8 to 69 fermions held together by softened gravity

N identical fermions move in the three-dimensional continuum at zero total momentum, with H = Σpᵢ²/2m + Σv(rᵢⱼ) over all pairs and v(r) = −erf(0.25r)/r. Units are ħ = m = 1. They have two spin states. Bound the bottom E of the spectrum when these hold 4 + 4, 6 + 5 or 35 + 34 particles.

Bounds are rounded outwards (lower ones down, upper ones up), with each boson energy in the summary rounded up. Gaps come from the printed numbers.

Pairs. At zero total momentum H is the sum over pairs of ap² + v with a = 2/N (Hall–Post), so an even pair is above that operator's lowest even level, and an odd pair above its lowest odd one (0 if there is none). Even pairs outnumber odd ones by at most Σ(column − row) over the Young diagram whose columns are the spin populations.
Stars. H is also half the sum, over each choice of a central particle, of the others moving independently around it in ap² + v with a = 1/(N − 1) (Lévy-Leblond). They must fill its levels by Pauli's rule. Let Fₙ be the sum of the lowest n states; labels such as 1p count the levels within a partial wave. A spin state with n particles then contributes [(N − n)Fₙ + nFₙ₋₁]/2.
Upper bounds come from determinants of oscillator orbitals, the lowest being exp(−r²/2s), filled in the order x, y, z, xx, xy, xz, yy, …. With Q quanta, their internal kinetic energy is (Q + (3/2)(N − 1))/2s, and their potential energy is a sum of Talmi integrals Iₖ, the means of v in the densities r²ᵏ exp(−r²/2s). As v is concave in r², any tangent α + λr² lies above it, and that solvable problem bounds E from the same side (envelope theory).

N = 4 + 4. At a = 1/4 the even and odd levels are at least −0.1845 and −0.1319. The diagram gives −8, so at least 18 of the 28 pairs are odd, and E ≥ 10 × (−0.1845) + 18 × (−0.1319) ≥ −4.220. At a = 1/7 the lowest states are at or above −0.2052 (1s) and −0.1609 (1p ×3), so E ≥ 4 F₄ + 4 F₃ = 4 × (−0.6879) + 4 × (−0.5270) ≥ −4.860. The determinant has Q = 6 and ⟨H⟩ = 8.25/s + (31/4)I₀ + (33/2)I₁ + (15/4)I₂. At s = 5.54, I₀, I₁, … ≈ −0.21684, −0.18726, −0.16495, so ⟨H⟩ ≈ 1.4892 − 5.3889 and E ≤ −3.899. The tangent at r = 4.77 has α ≈ −0.2516 and λ ≈ 0.002689, so E ≤ 28α + 16.5√(16λ) ≤ −3.622.

N = 6 + 5. At a = 2/11 the even and odd levels are at least −0.1967 and −0.1488. The diagram gives −20, so on average at least 37.5 of the 55 pairs are odd, and E ≥ 17.5 × (−0.1967) + 37.5 × (−0.1488) ≥ −9.03. At a = 1/10 the lowest states are at or above −0.2164 (1s), −0.1775 (1p ×3), −0.1478 (2s) and −0.1428 (1d ×5), so E ≥ 2.5 F₆ + 6 F₅ + 2.5 F₄ = 2.5 × (−1.0395) + 6 × (−0.8967) + 2.5 × (−0.7489) ≥ −9.86. The determinant has Q = 12 and ⟨H⟩ = 13.5/s + (775/64)I₀ + (525/16)I₁ − (27/32)I₂ + (141/16)I₃ + (135/64)I₄. At s = 4.69, I₀, I₁, … ≈ −0.22398, −0.19639, −0.17491, −0.15794, −0.14432, so ⟨H⟩ ≈ 2.88 − 10.70 and E ≤ −7.82. The tangent at r = 4.68 has α ≈ −0.2532 and λ ≈ 0.002762, so E ≤ 55α + 27√(22λ) ≤ −7.27.

N = 35 + 34. At a = 2/69 the even and odd levels are at least −0.2450 and −0.2217. The diagram gives −1122, so at least 1734 of the 2346 pairs are odd, and E ≥ 612 × (−0.2450) + 1734 × (−0.2217) ≥ −534.4. At a = 1/68 the lowest states are at or above −0.2553 (1s), −0.2381 (1p ×3), −0.2223 (2s), −0.2215 (1d ×5), −0.2068 (2p ×3), −0.2054 (1f ×7), −0.1926 (3s), −0.1918 (2d ×5) and −0.1900 (1g ×9), so E ≥ 17 F₃₅ + 35 F₃₄ + 17 F₃₃ = 17 × (−7.2192) + 35 × (−7.0292) + 17 × (−6.8392) ≥ −485.1. The determinant has Q = 206 and ⟨H⟩ = 154/s + ⟨V⟩. At s = 1.54, ⟨H⟩ ≈ 100.0 − 523.3 and E ≤ −423.3. The tangent at r = 3.55 has α ≈ −0.2699 and λ ≈ 0.003744, so E ≤ 2346α + 308√(138λ) ≤ −411.7.

Summary. The first bound puts every pair in the even level. The gap is between the best lower bound and the upper one, relative to the size of the lower bound.
N | no Pauli rule | parity | stars | upper bound | gap
4 + 4 | −5.166 | −4.220 | −4.860 | −3.899 | 7.6% (parity)
6 + 5 | −10.82 | −9.03 | −9.86 | −7.82 | 13% (parity)
35 + 34 | −574.8 | −534.4 | −485.1 | −423.3 | 13% (stars)
Subtracting the energy of a Gaussian state of as many bosons proves that antisymmetry costs at least −4.220 + 5.152 = 0.932 for N = 8, −9.03 + 10.80 = 1.77 for N = 11 and −485.1 + 574.6 = 89.5 for N = 69.